Ising model on the square-octagon lattice, with J₁, J₂, J₃, J₅, J₆ and J₆′

The infinite square-octagon lattice consists of the integer points (x, y) with exactly one coordinate divisible by 3, with metric R² = x² + y². Each site has a spin σ = ±1, and H = Σ J σᵢσⱼ, counting each pair once, with couplings labelled by symmetry class.

class | R² | example | pairs per site
1 | 1 | (1,0) to (2,0) | 1/2
2 | 2 | (1,0) to (0,1) | 1
3 | 4 | (−1,0) to (1,0) | 1/2
5 | 8 | (2,0) to (0,2) | 1
6 | 9 | (−2,0) to (1,0) | 1
6′ | 9 | (0,1) to (3,1) | 1

Bound the ground-state energy per site, E₀, for (J₁, J₂, J₃, J₅, J₆, J₆′) = (6, −2, −1, 1, 1, −1) and (−10, −3, 6, 5, −3, 1).

With spatial averages C = ⟨σᵢσⱼ⟩, the energy per site is E = (1/2)J₁C₁ + J₂C₂ + (1/2)J₃C₃ + J₅C₅ + J₆C₆ + J₆′C₆′. An inequality that holds in every state of a small cluster can be averaged over all the cluster's symmetry images. That makes it a linear constraint on these moments in any configuration, periodic or not. Below, a, b, c, … are the values on a cluster's sites, in order, and brackets give the classes of their pairs. Each step adds a constraint that the last optimum violates, and minimizes E again. The steps were picked from a wider search, with the final certificate known.

For (6, −2, −1, 1, 1, −1), E = 3C₁ − 2C₂ − (1/2)C₃ + C₅ + C₆ − C₆′. Term by term, E ≥ −17/2 at the moments (C₁, C₂, C₃, C₅, C₆, C₆′) = (−1, 1, 1, −1, −1, 1).
On the 4-site cluster a (1,0), b (0,1), c (3,1), d (2,0) [da in class 1; ab, cd in 2; bc in 6′], one of a = b, b = c, c = d, d ≠ a must fail. Their failure rates obey 2(1 − C₂)/2 + (1 − C₆′)/2 + (1 + C₁)/2 ≥ 1, or L₁ = 2 + C₁ − 2C₂ − C₆′ ≥ 0. It was −2 at the last optimum; now linear programming gives E ≥ −13/2 at (−1, 1, 1, −1, −1, −1).
On the 4-site cluster a (1,0), b (0,1), c (0,−2), d (−2,0) [ab in 2; cd in 5; bc, da in 6], one of a = b, b ≠ c, c ≠ d, d ≠ a must fail. Their failure rates obey (1 − C₂)/2 + 2(1 + C₆)/2 + (1 + C₅)/2 ≥ 1, or L₂ = 2 − C₂ + C₅ + 2C₆ ≥ 0. It was −2; now E ≥ −6 at (−1, 0, 1, −1, −1/2, 1).
On (−1,0), (1,0), (2,0) [bc in 1; ab in 3; ac in 6], ⟨(b+c−a)²⟩ = 3 + 2C₁ − 2C₃ − 2C₆ ≥ 1, as the sum is odd, so L₃ = 1 + C₁ − C₃ − C₆ ≥ 0. It was −1/2; now E ≥ −23/4 at (−1, 0, 1/2, −1, −1/2, 1).
On a (0,1), b (3,1), c (2,0), d (0,2) [da in 1; bc in 2; cd in 5; ab in 6′], one of a = b, b ≠ c, c ≠ d, d ≠ a must fail. Their failure rates obey (1 − C₆′)/2 + (1 + C₂)/2 + (1 + C₅)/2 + (1 + C₁)/2 ≥ 1, or L₄ = 2 + C₁ + C₂ + C₅ − C₆′ ≥ 0. It was −1; now E ≥ −11/2 at (−1, 1/3, 1/3, −1, −1/3, 1/3).
The certificate is E + 11/2 = (3/4)L₁ + (3/4)L₂ + (1/2)L₃ + (1/4)L₄ + (3/2)(1 + C₁), in which no term is negative. From above, a search of periodic cells suggests σ = −1 only at (0,−1), (3,−1), (−1,0), (1,0), (0,1), (3,1), (−1,3), (1,3), with periods (6,0), (0,6) (16-site cell). Per cell 8 of 8, 8 of 16, 0 of 8, 8 of 16, 16 of 16 and 0 of 16 pairs are antiparallel, and the moments are (−1, 0, 1, 0, −1, 1), so E₀ = −11/2.
Relative to the ordering energy (a uniformly random configuration’s energy minus this one’s), 11/2, the gap went 55%, 18%, 9.1%, 4.5%, 0, and dropping one constraint reopens it to 27% (L₁), 18% (L₂), 6.1% (L₃) or 4.5% (L₄). The simpler choice of σ = −1 only where x + y ≡ 0 mod 2 (8-site cell) has moments (−1, 1, 1, 1, −1, −1), so the certificate's nonzero term is L₄ = 4, and it lies (1/4)·4 = 1 above the lower bound.

For (−10, −3, 6, 5, −3, 1), E = −5C₁ − 3C₂ + 3C₃ + 5C₅ − 3C₆ + C₆′. With L₁ to L₄, E ≥ −20 at (1, 1, −1, −1, 1, −1).
On the sites of L₃, (a+b−c)² ≥ 1 gives L₅ = 1 − C₁ + C₃ − C₆ ≥ 0. It was −2; now E ≥ −14 at (1, 1, 0, −1, 0, −1).
On (−1,0), (1,0), (0,1) [ac, bc in 2; ab in 3], (a+b−c)² ≥ 1 gives L₆ = 1 − 2C₂ + C₃ ≥ 0. It was −1, but (1, 1, 1, −1, 1, −1) still reaches −14.
On a (2,0), b (1,0), c (0,1), d (0,2) [ab, cd in 1; bc in 2; da in 5], one of a = b, b = c, c = d, d ≠ a must fail. Their failure rates obey 2(1 − C₁)/2 + (1 − C₂)/2 + (1 + C₅)/2 ≥ 1, or L₇ = 2 − 2C₁ − C₂ + C₅ ≥ 0. It was −2; now E ≥ −56/5 at (1/5, 3/5, 1/5, −1, 1, −1).
On a (1,0), b (2,0), c (0,2), d (3,2) [ab in 1; bc, da in 5; cd in 6′], one of a = b, b ≠ c, c ≠ d, d ≠ a must fail. Their failure rates obey (1 − C₁)/2 + 2(1 + C₅)/2 + (1 + C₆′)/2 ≥ 1, or L₈ = 2 − C₁ + 2C₅ + C₆′ ≥ 0. It was −6/5; now E ≥ −10 at (1/5, 3/5, 1/5, −1, 1, 1/5).
On the sites of L₂, one of a = b, b = c, c ≠ d, d = a must fail. Their failure rates obey (1 − C₂)/2 + 2(1 − C₆)/2 + (1 + C₅)/2 ≥ 1, or L₉ = 2 − C₂ + C₅ − 2C₆ ≥ 0. It was −8/5; now E ≥ −28/3 at (1/3, 1/3, −1/3, −1, 1/3, 1/3).
On (1,0), (2,0), (0,2) [ab in 1; ac in a further class 4, with R² = 5; bc in 5], (b+c−a)² ≥ 1 gives 1 − C₁ + C₅ − C₄ ≥ 0. On a (0,−1), b (−1,0), c (1,0), d (2,0), e (0,1) [cd in 1; ab, ac, be, ce in 2; ae, bc in 3; ad, de in 4; bd in 6], ⟨(a−b−c+d+e)²⟩ = 5 − 2C₁ − 8C₂ + 4C₃ − 2C₆ + 4C₄ ≥ 1, so 2 − C₁ − 4C₂ + 2C₃ − C₆ + 2C₄ ≥ 0. Adding these two with weights 2 and 1 cancels C₄ and leaves L₁₀ = 4 − 3C₁ − 4C₂ + 2C₃ + 2C₅ − C₆ ≥ 0. It was −4/3; now E ≥ −17/2 at (1/2, 0, 0, −1, 1/2, 1/2).
The certificate is E + 17/2 = (7/4)L₅ + (3/16)L₇ + L₈ + (5/16)L₉ + (5/8)L₁₀ + (5/4)(1 + C₅). Take σ = −1 only where y ≡ 0, 1 mod 4 (16-site cell). Per cell 2 of 8, 8 of 16, 4 of 8, 16 of 16, 4 of 16 and 4 of 16 pairs are antiparallel, which matches the optimum, so E₀ = −17/2.
Relative to the ordering energy, 17/2, the gap went 135%, 65%, 65%, 32%, 18%, 9.8%, 0, and dropping one constraint reopens it to 41% (L₅), 2.0% (L₇), 18% (L₈), 4.2% (L₉) or 9.8% (L₁₀). For general couplings the multipliers are (4J₂ + 2J₃ − J₁ − 2J₆ − 2J₆′)/8 on L₅, (4J₂ − 9J₁ − 10J₃ − 2J₆ − 18J₆′)/32 on L₇, J₆′ on L₈, (J₁ − 4J₂ − 6J₃ − 14J₆ + 2J₆′)/32 on L₉, (J₁ − 4J₂ + 2J₃ + 2J₆ + 2J₆′)/16 on L₁₀ and (J₁ + 4J₂ + 2J₃ + 8J₅ + 2J₆ − 14J₆′)/8 on (1 + C₅). Varying J₆ alone, the proof holds for −8 ≤ J₆ ≤ −16/7. Below −8 the structure is beaten by σ = −1 only where x ≡ 0 mod 3 (4-site cell), with moments (1, −1, 1, −1, 1, 1).

The searches whose results were kept took 0.3 s.